Certified bond orders and spin densities of a C₁₁H₁₁ radical with one hexagon in the Pariser–Parr–Pople model

The molecule is C₁₁H₁₁, with the SMILES [CH2]C=C(C=C)c1ccccc1. Its 11 carbons, numbered in that order, have one π orbital each, and the 11 bonds are 1–2–3–4–5, 6–7–8–9–10–11, 3–6 and 6–11. The Hamiltonian is H = −t Σ hᵢⱼ + U Σ nᵢ↑nᵢ↓ + Σ Vᵢⱼ(nᵢ − 1)(nⱼ − 1), where hᵢⱼ = Σσ (c†ᵢσ cⱼσ + h.c.) hops along a bond. Here t = 2.4 eV and U = 8 eV. The geometry is idealized as flat, with bonds of 1.4 Å, regular rings, radial bonds from the rings and 120° angles in the chains; 1–2–3–6, 6–3–4–5 and 2–3–6–7 are trans. The last sum has each pair of atoms once. At r Å apart, Vᵢⱼ is the screened form U/(2√(1 + 0.6117r²)) rounded to 0.01 eV, which at the shortest distances gives 2.70 eV at 1.40 Å, 1.87 eV at 2.42 Å and 1.66 eV at 2.80 Å.

Consider the lowest state of this finite lattice model with 11 π electrons and total spin S = Sᶻ = 1/2, or the equal mixture if there are several. We bound its expectation values of 12 local operators X, such as h₁₂, Sᶻ₃, n₁↑n₁↓ and S₁·S₂. A bond's order is ⟨hᵢⱼ⟩/2.

Bounds are rounded outwards (lower ones down, upper ones up, after a tiny safety margin that can shift even round values). Ratios and percentages come from the printed numbers.

The Hückel levels are ±5.367, ±4.157, ±2.400 (three times) and 0 eV, so 11 free electrons leave an open shell, with one in the orbital at 0 eV. Atom by atom, the frontier orbital is (0.52, 0, −0.52, 0, 0.52, 0, 0.26, 0, −0.26, 0, 0.26) at 0 eV. A Lanczos vector of spin 1/2 over 213,444 determinants shows that the lowest doublet has ⟨H⟩ ≤ −21.2945 eV, against −19.2737 eV for the best determinant found, a correlation energy of 2.0208 eV. So that doublet's ⟨X⟩ lies between the least and greatest values over all moments that obey its ceiling on ⟨H⟩, make ⟨A†B⟩ a positive semidefinite matrix, and have ⟨A†Z⟩ = 0 for Z = Σnᵢ − 11 and the total Sᶻ − 1/2 and S⁺. They are also invariant under particle–hole conjugation and the symmetry (1↔5, 2↔4, 7↔11, 8↔10). A and B run over 1, cᵢσ, nᵢ, nᵢ↑nᵢ↓, cᵢ↑cᵢ↓ and the spins Sᵢ and the families below, together with adjoints, spin-rotated images and i ↔ j.

level | added | moments | ⟨H⟩ ≥ | room under the ceiling | room/correlation energy | seconds for all X
1 | nᵢ↓cᵢ↑ on the 11 atoms | 347 | −23.5491 | 2.2546 | 112% | 2.5
2 | c†ᵢσ cⱼσ′ and cᵢσ cⱼσ′ on the 11 bonds | 827 | −22.4273 | 1.1328 | 56% | 15
3 | Sᶻᵢcⱼ↑ + S⁻ᵢcⱼ↓ on the 11 bonds; nᵢcⱼ↑ on the 11 bonds | 1578 | −21.7735 | 0.4790 | 24% | 63
4 | stationarity conditions, ⟨[H, A†B]⟩ = 0, true of any eigenstate, for A and B of the form cᵢ↑ or nᵢ↓cᵢ↑ | 1684 | −21.7734 | 0.4789 | 24% | 99

Each end of each interval on ⟨X⟩ has its own verified certificate.

X | free electrons | level 1 | level 2 | level 3 | level 4 | symmetry-averaged trial state
h₁₂ | 1.650 | [0.44, 1.97] | [0.73, 1.88] | [1.019, 1.779] | [1.048, 1.707] | 1.470
h₂₃ | 1.025 | [0.11, 1.41] | [0.37, 1.36] | [0.557, 1.259] | [0.617, 1.239] | 0.949
h₃₆ | 0.894 | [−0.41, 1.79] | [−0.02, 1.59] | [0.254, 1.360] | [0.278, 1.330] | 0.772
h₆₇ | 1.171 | [0.23, 1.42] | [0.54, 1.39] | [0.754, 1.322] | [0.769, 1.317] | 1.133
h₇₈ | 1.374 | [0.34, 1.82] | [0.66, 1.69] | [0.912, 1.551] | [0.913, 1.546] | 1.265
h₁₂ − h₃₆ | 0.756 | [−0.69, 1.98] | [−0.37, 1.56] | [0.017, 1.260] | [0.042, 1.178] | 0.698
Sᶻ₂ | 0.000 | [−0.24, 0.34] | [−0.19, 0.26] | [−0.161, 0.162] | [−0.127, 0.108] | −0.071
Sᶻ₃ | 0.133 | [−0.25, 0.47] | [−0.18, 0.42] | [−0.089, 0.358] | [−0.035, 0.305] | 0.193
n₁↑n₁↓ | 0.232 | [0.00, 0.34] | [0.02, 0.25] | [0.055, 0.195] | [0.058, 0.180] | 0.119
n₆↑n₆↓ | 0.250 | [0.02, 0.42] | [0.05, 0.35] | [0.097, 0.278] | [0.097, 0.278] | 0.186
S₁·S₂ | −0.255 | [−0.70, 0.70] | [−0.61, −0.11] | [−0.544, −0.226] | [−0.537, −0.229] | −0.404
S₃·S₆ | −0.075 | [−0.69, 0.69] | [−0.52, 0.24] | [−0.361, 0.080] | [−0.353, 0.078] | −0.103

Level 3 proves that bond 1–2 has a higher order than 3–6 and that the interaction lowers ⟨n₁↑n₁↓⟩. No level proves that the interaction lowers ⟨S₁·S₂⟩ or that the spin density on atom 2 is negative, as in the trial state. Subtracting level 4's intervals of h₁₂ and h₃₆ would give [−0.282, 1.429], 1.51 times as wide as bounding the difference itself. Stationarity narrows the intervals by 0% for n₆↑n₆↓ up to 27% for Sᶻ₂.

A worse trial state raises the ceiling. At level 3 the interval for h₃₆ then grows like this:

ceiling raised by | room | interval | width/√room
0 | 0.4790 | [0.254, 1.360] | 1.6
0.5 | 0.9790 | [0.006, 1.553] | 1.6
1 | 1.4790 | [−0.182, 1.681] | 1.5
7 | 7.4790 | [−1.428, 2.001] | 1.3

From the first row to the third, the width goes as the room to the power 0.46, near the ½ expected if the least energy at fixed ⟨X⟩ is quadratic in ⟨X⟩.